Lowest energy at 5 flux quanta per cell in a square lattice with plane group p4gm

A spinless charge in the infinite plane has H = (−i∇ − A)² + V, with

V = −0.3 C₁ − 0.3 C₂ + 0.3 C₃ − 0.3 C₄
C₁ = cos x cos y
C₂ = cos 2x + cos 2y
C₃ = sin 2x sin y − sin x sin 2y
C₄ = cos 2x cos 2y

Lengths are in units of a/2π and energies of (2πħ/a)²/2m, for a square of side a. Reciprocal vectors G = (h, j) have integer entries, and |G|² = h² + j². The field B = curl A is uniform, and B times the cell's area is 2π × 5. Bound the bottom E₀ of the spectrum.

Bounds are rounded outwards (lower ones down, upper ones up) unless marked ≈, and the factors exp(−X/2) and √(1 − exp(−X)) below are rounded up. Percentages come from the printed numbers.

The cell's area is 4π², so B ≈ 0.7957747, and without V the Landau levels are (2n + 1)B. Term by term V ≥ −(0.3×1 + 0.3×2 + 0.3×2 + 0.3×1) = −1.8, and subdividing the cell proves V ≥ v = −1.21. Hence E₀ ≥ B + v ≥ −0.415. By the diamagnetic inequality, E₀ is also at least its value with no field, which plane waves put above −0.051. To mix the two, let K = (−i∇ − A)² ≥ B and write H = 0.7K + (0.3K + V). The bracket is at least the bottom of −0.3∇² + V, which plane waves put above −0.210. So E₀ ≥ 0.7B − 0.210 ≥ 0.347, better than either.

Let P project on the lowest Landau level. It turns a wave exp(iG·r) into exp(−X/2) times a unitary, with X = |G|²/2B. These are the waves of V and V²:

wave | G² | sum of coefficients' sizes ≤ | X | exp(−X/2) ≤
C₁ | 2 | 1 | 1.257 | 0.534
C₂ | 4 | 2 | 2.513 | 0.285
C₃ | 5 | 2 | 3.142 | 0.208
C₄ | 8 | 1 | 5.0265 | 0.082
C₅ = cos 3x cos y + cos x cos 3y | 10 | 2 | 6.28 | 0.044
C₆ = sin 3x sin 2y − sin 2x sin 3y | 13 | 2 | 8.17 | 0.017
C₇ = cos 4x + cos 4y | 16 | 2 | 10.1 | 0.007
C₈ = sin 4x sin y − sin x sin 4y | 17 | 2 | 10.7 | 0.005
C₁₀ = cos 4x cos 2y + cos 2x cos 4y | 20 | 2 | 12.6 | 0.002
C₁₁ = sin 4x sin 3y − sin 3x sin 4y | 25 | 2 | 15.7 | 0.001
C₁₂ = cos 4x cos 4y | 32 | 1 | 20.1 | 0.001

So ‖PVP‖ ≤ 0.3×0.534 + 0.6×0.285 + 0.6×0.208 + 0.3×0.082 = 0.4806. Each wave leaks out of the level with amplitude √(1 − exp(−X)), so the squared coupling to higher levels is at most (0.3×0.846 + 0.6×0.959 + 0.6×0.979 + 0.3×0.997)² ≤ 2.944. It's also at most ‖PV²P‖, and
V² = 0.18 + 0.18 C₁ + 0.09 C₂ + 0.135 C₃ + 0.2025 C₄ + 0.18 C₅ + 0.045 C₆ + 0.045 C₇ − 0.045 C₈ + 0.1125 C₁₀ − 0.045 C₁₁ + 0.0225 C₁₂
makes that at most 0.18 + 0.18×0.534 + 0.18×0.285 + 0.27×0.208 + 0.2025×0.082 + 0.36×0.044 + 0.09×0.017 + 0.09×0.007 + 0.09×0.005 + 0.225×0.002 + 0.09×0.001 + 0.0225×0.001 ≤ 0.420. The two blocks of H are at least B − 0.4806 ≥ 0.3151 and 3B + v ≥ 1.1773. The 2×2 matrix with that diagonal and squared coupling 0.42 gives E₀ ≥ −0.033, which is no improvement. From above, the level's Gaussian state damps each wave by exp(−X). Centred at (0, 0)π, where C₁ ≈ 1.00, C₂ ≈ 2.00, C₃ ≈ 0 and C₄ ≈ 1.00, it gives E₀ ≤ 0.660.

The unitaries for (1, 0) and (0, 1) commute up to exp(±2πi × 1/5), so they reduce to 5×5 clock and shift matrices, times phases exp(iθ₁) and exp(iθ₂). Now let P keep N levels. At each θ, Ritz's method gives an upper bound. Any E < (2N + 1)B + v is a lower one if no eigenvalue falls below it on subtracting [PV²P − (PVP)²]/[(2N + 1)B + v − E] (Schur). The best state's energy is stationary in θ, so a grid of half-spacing δ misses it by at most ½Σ|V(G)|(|h| + |j|)²δ² ≈ 6.90δ², an allowance that the lower bounds include.

N | (2N + 1)B + v | E₀ ≥ | E₀ ≤ | width/(B − E₀) | allowance for θ | time
1 | 1.18 | 0.369 | 0.605 | 97% | 0.00093 | 3.0 s
2 | 2.77 | 0.510 | 0.588 | 32% | 0.00093 | 2.5 s
4 | 5.95 | 0.547 | 0.561 | 5.7% | 0.00010 | 6.1 s
8 | 12.32 | 0.55151 | 0.55200 | 0.20% | 1.2×10⁻⁵ | 17 s
20 | 31.42 | 0.551594 | 0.551607 | 0.0053% | 1.2×10⁻⁵ | 51 s

So 0.551594 ≤ E₀ ≤ 0.551607, and the lattice lowers the energy by between 0.244167 and 0.244181. The lowest level's upper bound alone finds 78% of the proved 0.244167. At other fields:

flux quanta | B | E₀ | B − E₀
0 | 0 | [−0.051, −0.050] | [0.050, 0.051]
3 | 0.4775 | [0.328, 0.332] | [0.145, 0.150]
5 | 0.7957747 | [0.551594, 0.551607] | [0.244167, 0.244181]
10 | 1.5915 | [1.175, 1.176] | [0.415, 0.417]